A one-dimensional cluster ABCD with contact forces

The real line holds one particle A of mass 3, one particle B of mass 4, one particle C of mass 1 and a fixed centre D. H = Σpᵢ²/2mᵢ + Σgᵢⱼδ(xᵢ − xⱼ) over six pairs (ħ = 1), where g(AB) = −2, g(AC) = −3, g(AD) = −1, g(BC) = 0, g(BD) = −2 and g(CD) = −4. Is ABCD stable, and where is the bottom E of its spectrum?

Decimal bounds, including those on the margin of stability, are rounded outwards (lower ones down, upper ones up). Percentages come from the printed bounds.

A pair of reduced mass μ has the cusp exp(−κ|x|), with κ = −μg: κ(AB) = 2 × 12/7 = 24/7, κ(AC) = 3 × 3/4 = 9/4, κ(AD) = 1 × 3 = 3, κ(BC) = 0 × 4/5 = 0, κ(BD) = 2 × 4 = 8 and κ(CD) = 4 × 1 = 4. So AB is bound at −½ × 24/7 × 2 = −24/7, AC is bound at −½ × 9/4 × 3 = −27/8, AD is bound at −½ × 3 × 1 = −3/2, BD is bound at −½ × 8 × 2 = −8 and CD is bound at −½ × 4 × 4 = −8.

Share each particle's kinetic energy equally among its attractive pairs (three for A, two for B, two for C), which then have reduced masses μ(AB) = 72/17, μ(AC) = 18/11, μ(AD) = 9, μ(BD) = 8 and μ(CD) = 2. That gives E ≥ −Σμg²/2 = −19573/374 ≥ −52.3343.

Barta: E is at least the least Hψ/ψ of any positive ψ. The product ψ of the six cusps cancels every δ, and decays in each gap at the rate a = Σκ of the pairs spanning it. With vᵢ = −∂ᵢ ln ψ/mᵢ, the twelve orderings up to reflection have
ordering | a | v | Hψ/ψ = −Σ½mv² | probability
ABCD | 243/28, 53/4, 15 | −81/28, −8/7, −7/4, 0 | −935/56 | 0.0575
ABDC | 243/28, 53/4, 25/4 | −81/28, −8/7, 0, 25/4 | −1943/56 | 0.1380
ACBD | 243/28, 73/7, 15 | −81/28, −7/4, −8/7, 0 | −935/56 | 0.0731
ACDB | 243/28, 73/7, 80/7 | −81/28, −7/4, 0, 20/7 | −1703/56 | 0.0959
ADBC | 243/28, 495/28, 25/4 | −81/28, 0, 20/7, 25/4 | −2711/56 | 0.1034
ADCB | 243/28, 495/28, 80/7 | −81/28, 0, 25/4, 20/7 | −2711/56 | 0.0566
BACD | 80/7, 53/4, 15 | −20/7, −17/28, −7/4, 0 | −1031/56 | 0.0437
BADC | 80/7, 53/4, 25/4 | −20/7, −17/28, 0, 25/4 | −2039/56 | 0.1048
BCAD | 80/7, 495/28, 15 | −20/7, −25/4, 25/28, 0 | −2075/56 | 0.0327
BDAC | 80/7, 73/7, 25/4 | −20/7, 0, 39/28, 25/4 | −2171/56 | 0.1331
CABD | 25/4, 73/7, 15 | −25/4, −39/28, −8/7, 0 | −1403/56 | 0.1014
CBAD | 25/4, 495/28, 15 | −25/4, −20/7, 25/28, 0 | −2075/56 | 0.0598
The least value, in ADBC and ADCB, proves E ≥ −2711/56 ≥ −48.4108. The probabilities go as 1/Πa, and averaging with their unrounded values gives E ≤ −33.3803.

The v need not be a gradient. Squaring ∂ᵢ + mᵢvᵢ proves E ≥ −max Σ½mv² whenever the separation speeds of two neighbours, before and after their exchange, add up to at least −2g: 4 for AB, 6 for AC, 2 for AD, 0 for BC, 4 for BD and 8 for CD. The centre D keeps v = 0. The optimum rounds to this, with v reversed and negated in mirror images.
ordering | v | Σ½mv²
ABCD | −4.09, −1.72, −2.73, 0 | 34.7354
ABDC | −3.26, −1.55, 0, 5.27 | 34.63285
ACBD | −4.22, −2.56, −1.55, 0 | 34.7944
ACDB | −3.59, −2.58, 0, 2.45 | 34.66535
ADBC | −2.34, 0, 2.45, 5.4 | 34.7984
ADCB | −2.29, 0, 5.42, 2.47 | 34.75615
BACD | −3.61, −1.98, −2.33, 0 | 34.65925
BADC | −2.99, −0.7, 0, 5.67 | 34.68965
BCAD | −2.85, −6.06, 0.29, 0 | 34.73295
BDAC | −2.5, 0, 1.3, 6.29 | 34.81705
CABD | −6.65, −2.31, −1.5, 0 | 34.6154
CBAD | −6.06, −2.85, 0.34, 0 | 34.7802
In BDAC, for instance, BD has 2.5 + 1.5 = 4 with DBAC, DA has 1.3 + 0.7 = 2 with BADC and AC has 4.99 + 1.01 = 6 with BDCA. Hence E ≥ −34.81705.

For an upper bound, let the rate in a gap depend freely on the two groups that it separates: a = 9.1 for A–BCD, 11.1 for B–ACD, 5.9 for C–ABD, 17 for D–ABC, 14.7 for AB–CD, 11.4 for AC–BD and 16.8 for AD–BC.
ordering | probability | v | Σ½mv² | contacts Σga
ABCD | 0.0470 | −91/30, −1.4, −2.3, 0 | 20.37 | −18.2 − 68 = −86.2
ABDC | 0.1353 | −91/30, −1.4, 0, 5.9 | 35.13 | −18.2 − 29.4 − 23.6 = −71.2
ACBD | 0.0606 | −91/30, −2.3, −1.4, 0 | 20.37 | −27.3 − 34 = −61.3
ACDB | 0.0928 | −91/30, −2.3, 0, 2.775 | 31.85 | −27.3 − 45.6 − 22.2 = −95.1
ADBC | 0.1184 | −91/30, 0, 2.725, 5.9 | 46.06 | −9.1 − 33.6 = −42.7
ADCB | 0.0629 | −91/30, 0, 5.7, 2.775 | 45.45 | −9.1 − 67.2 = −76.3
BACD | 0.0385 | −2.775, −1.2, −2.3, 0 | 20.21 | −22.2 − 44.1 − 68 = −134.3
BADC | 0.1109 | −2.775, −1.2, 0, 5.9 | 34.97 | −22.2 − 14.7 − 23.6 = −60.5
BCAD | 0.0337 | −2.775, −5.7, −1/15, 0 | 31.65 | −50.4 − 17 = −67.4
BDAC | 0.1431 | −2.775, 0, 11/6, 5.9 | 37.85 | −22.2 − 11.4 − 17.7 = −51.3
CABD | 0.0934 | −5.9, −11/6, −1.4, 0 | 26.37 | −17.7 − 22.8 − 34 = −74.5
CBAD | 0.0634 | −5.9, −2.725, −1/15, 0 | 32.26 | −33.6 − 17 = −50.6
The unrounded entries give E ≤ −33.8783, and sums of 3, 8 and 24 such functions give −34.0070, −34.1590 and −34.2322 (1.2 s).

Against E ≤ −34.2322, relative gaps are 53% for shared kinetic energy, 41% for Barta and 1.4% for the unrounded v, whose bound is −34.7268 (30 ms). Uncertified, the optimum's multipliers (and the trial state) give probability 0.156 (0.146) to BDAC, 0.138 (0.136) to ABDC and 0.145 (0.131) to ADBC, the trial state's three likeliest orderings, while ⟨δ⟩ is 5.68 (5.56) for AB, 4.17 (4.01) for AC, 6.31 (6.46) for AD, 3.59 (3.54) for BC, 9.32 (9.25) for BD and 5.16 (5.06) for CD.

The same bound on the fragments gives thresholds of at least −18.0351 for B + ACD, at least −16.8955 for C + ABD, −16 for A + BCD, −80/7 for AB + CD, −91/8 for AC + BD, at least −7.0657 for D + ABC and −3/2 for AD + BC. So ABCD is stable, by at least 16.1971, or about 47% of |E|.